Sharing the field among bonds: the XYZ model in a field on a tree of five sites

Each site has a spin ½ with Pauli matrices X, Y, Z, and a string is a product of these. Enclose the lowest eigenvalue E₀ of
  (a) H = −4X₁X₂ + Z₁Z₂ − 4X₂X₃ + Z₂Z₃ − 4X₂X₄ − 2Y₂Y₄ + 2Z₂Z₄ + 4X₄X₅ − 2Y₄Y₅ − Z₄Z₅ − 8Z₁ − 8Z₂ − 8Z₃ − 2Z₄ − 2Z₅
  (b) H = −2X₁X₂ + Y₁Y₂ + 4X₂X₃ − Y₂Y₃ + Z₂Z₃ + 4X₂X₄ + Y₂Y₄ + 2Z₂Z₄ − 2X₄X₅ − 2Y₄Y₅ − 8Z₁ − 4Z₂ − 4Z₃ − 2Z₄ − 4Z₅
  (c) H = −4X₁X₂ + Y₁Y₂ + 2Z₁Z₂ − 4X₂X₃ + Y₂Y₃ + 2Z₂Z₃ + 4X₂X₄ − Y₂Y₄ + 4X₄X₅ − Y₄Y₅ − 3Z₁ − 4Z₂ − 3Z₃ − Z₄ − 3Z₅

Bounds are rounded outwards (lower ones down, upper ones up). Percentages come from the rounded numbers as printed.

(a) Giving each term its own lowest eigenvalue, E₀ ≥ −53. On one bond, ZZ = q = ±1 is conserved, so YY = −qXX and the second Z is q times the first. That leaves two anticommuting strings, so xXX + yYY + zZZ with fields −b and −b′ has the lowest level qz − √((x − qy)² + (b + qb′)²), listed below for q = 1 and then −1. Each site's field may be divided among its bonds so as to raise the total. Split H into the left sides of
  −4X₁X₂ + Z₁Z₂ − 8Z₁ − Z₂ ≥ min(1 − √(4² + 9²), −1 − √(4² + 7²)) = −1 − √65
  −4X₂X₃ + Z₂Z₃ − Z₂ − 8Z₃ ≥ −1 − √65
  −4X₂X₄ − 2Y₂Y₄ + 2Z₂Z₄ − 6Z₂ − 4Z₄ ≥ min(2 − √(2² + 10²), −2 − √(6² + 2²)) = −2 − 2√10
  4X₄X₅ − 2Y₄Y₅ − Z₄Z₅ + 2Z₄ − 2Z₅ ≥ min(−1 − √(6² + 0²), 1 − √(2² + 4²)) = −7
So E₀ ≥ −11 − 2√10 − 2√65 ≥ −33.4491.

For an upper bound, start from the state with Z₁ = Z₂ = Z₃ = Y₄Y₅ = 1, X₄X₅ = −1. With c = cos θ and s = sin θ, U = exp(iθG/2) has U†PU = cP + i·sPG if P anticommutes with G. Apply U in turn for
  G = Y₂X₄, c₁ = 12/13, s₁ = −5/13
  G = X₂Y₃, c₂ = 24/25, s₂ = −7/25
  G = Y₁X₂, c₃ = 24/25, s₃ = −7/25
  G = Y₄X₅, c₄ = 24/25, s₄ = −7/25
Only products of the fixed strings have nonzero means in the starting state, so ⟨X₁X₂⟩ = −s₃ = 7/25, ⟨Z₁Z₂⟩ = c₁c₂ = 288/325, ⟨X₂X₃⟩ = −s₂ = 7/25, ⟨Z₂Z₃⟩ = c₁c₃ = 288/325, ⟨X₂X₄⟩ = −s₁c₄ = 24/65, ⟨Y₂Y₄⟩ = 0, ⟨Z₂Z₄⟩ = −c₁c₂c₃s₄ = 48384/203125, ⟨X₄X₅⟩ = −c₄ = −24/25, ⟨Y₄Y₅⟩ = c₁c₄ = 288/325, ⟨Z₄Z₅⟩ = c₁ = 12/13, ⟨Z₁⟩ = c₃ = 24/25, ⟨Z₂⟩ = c₁c₂c₃ = 6912/8125, ⟨Z₃⟩ = c₂ = 24/25, ⟨Z₄⟩ = −s₄ = 7/25, ⟨Z₅⟩ = −c₁s₄ = 84/325. This gives ⟨H⟩ = −4·(7/25) + 288/325 − 4·(7/25) + 288/325 − 4·(24/65) + 2·(48384/203125) + 4·(−24/25) − 2·(288/325) − 12/13 − 8·(24/25) − 8·(6912/8125) − 8·(24/25) − 2·(7/25) − 2·(84/325) ≤ −31.2461.

Hence −33.4491 ≤ E₀ ≤ −31.2461, a gap of 7.1% of the trial energy's depth below the spectrum's mean (at 0). Numerically (uncertified) E₀ ≈ −31.4070, so the lower bound has 93% of the slack.

(b) Term by term, E₀ ≥ −42. Split H into the left sides of
  −2X₁X₂ + Y₁Y₂ − 8Z₁ ≥ min(−√(3² + 8²), −√(1² + 8²)) = −√73
  4X₂X₃ − Y₂Y₃ + Z₂Z₃ − (1/2)Z₂ − 4Z₃ ≥ min(1 − √(5² + (9/2)²), −1 − √(3² + (7/2)²)) = 1 − √181/2
  4X₂X₄ + Y₂Y₄ + 2Z₂Z₄ − (7/2)Z₂ − Z₄ ≥ min(2 − √(3² + (9/2)²), −2 − √(5² + (5/2)²)) = −2 − 5√5/2
  −2X₄X₅ − 2Y₄Y₅ − Z₄ − 4Z₅ ≥ min(−√(0² + 5²), −√(4² + 3²)) = −5
So E₀ ≥ −6 − 5√5/2 − √73 − √181/2 ≥ −26.8610.

For an upper bound, start from the state with Z₁ = Z₃ = Z₅ = 1, X₂X₄ = Z₂Z₄ = −1. Apply U in turn for
  G = X₂Y₃, c₁ = 15/17, s₁ = 8/17
  G = X₄Y₅, c₂ = 24/25, s₂ = −7/25
  G = X₂Z₄Y₅, c₃ = 24/25, s₃ = 7/25
Then ⟨X₁X₂⟩ = ⟨Y₁Y₂⟩ = ⟨Z₄⟩ = 0, ⟨X₂X₃⟩ = −s₁ = −8/17, ⟨Y₂Y₃⟩ = −s₁s₂s₃ = 392/10625, ⟨Z₂Z₃⟩ = −s₂s₃ = 49/625, ⟨X₂X₄⟩ = −c₃ = −24/25, ⟨Y₂Y₄⟩ = −c₁c₂ = −72/85, ⟨Z₂Z₄⟩ = −c₁c₂c₃ = −1728/2125, ⟨X₄X₅⟩ = −s₂ = 7/25, ⟨Y₄Y₅⟩ = s₃ = 7/25, ⟨Z₁⟩ = 1, ⟨Z₂⟩ = −c₁s₂s₃ = 147/2125, ⟨Z₃⟩ = c₁ = 15/17, ⟨Z₅⟩ = c₂c₃ = 576/625. This gives ⟨H⟩ = 4·(−8/17) − 392/10625 + 49/625 + 4·(−24/25) − 72/85 + 2·(−1728/2125) − 2·(7/25) − 2·(7/25) − 8 − 4·(147/2125) − 4·(15/17) − 4·(576/625) ≤ −24.7667.

Hence −26.8610 ≤ E₀ ≤ −24.7667, a gap of 8.5% of the trial energy's depth below the spectrum's mean (at 0). Numerically E₀ ≈ −25.3000, so the lower bound has 75% of the slack.

(c) Term by term, E₀ ≥ −38. Split H into the left sides of
  −4X₁X₂ + Y₁Y₂ + 2Z₁Z₂ − 3Z₁ − 2Z₂ ≥ min(2 − √(5² + 5²), −2 − √(3² + 1²)) = −2 − √10
  −4X₂X₃ + Y₂Y₃ + 2Z₂Z₃ − 2Z₂ − 3Z₃ ≥ −2 − √10
  4X₂X₄ − Y₂Y₄ − 2Z₄ ≥ min(−√(5² + 2²), −√(3² + 2²)) = −√29
  4X₄X₅ − Y₄Y₅ + Z₄ − 3Z₅ ≥ min(−√(5² + 2²), −√(3² + 4²)) = −√29
So E₀ ≥ −4 − 2√10 − 2√29 ≥ −21.0949.

For an upper bound, take these blocks side by side (unnormalized, with Z = 1 on ↑):
  7|↑↑⟩ + 6|↑↓⟩ + 4|↓↑⟩ + 3|↓↓⟩ on sites 1 and 2, with ⟨Z₁⟩ = 6/11, ⟨X₂⟩ = 54/55, ⟨Y₂⟩ = 0, ⟨Z₂⟩ = 2/11, ⟨X₁X₂⟩ = 9/11, ⟨Y₁Y₂⟩ = ⟨Z₁Z₂⟩ = 3/55
  2|↑⟩ + |↓⟩ on site 3, with ⟨X₃⟩ = 4/5, ⟨Y₃⟩ = 0, ⟨Z₃⟩ = 3/5
  6|↑↑⟩ + 2|↑↓⟩ − 4|↓↑⟩ − 3|↓↓⟩ on sites 4 and 5, with ⟨X₄⟩ = −12/13, ⟨Y₄⟩ = 0, ⟨Z₄⟩ = 3/13, ⟨Z₅⟩ = 3/5, ⟨X₄X₅⟩ = −4/5, ⟨Y₄Y₅⟩ = 4/13
A term's mean is the product of its parts' means in the blocks. This gives ⟨H⟩ = −4·(9/11) + 3/55 + 2·(3/55) − 4·(54/55)·(4/5) + 2·(2/11)·(3/5) + 4·(54/55)·(−12/13) + 4·(−4/5) − 4/13 − 3·(6/11) − 4·(2/11) − 3·(3/5) − 3/13 − 3·(3/5) = −19.36.

Hence −21.0949 ≤ E₀ ≤ −19.36, a gap of 9.0% of the trial energy's depth below the spectrum's mean (at 0). Numerically E₀ ≈ −19.6259, so the lower bound has 85% of the slack.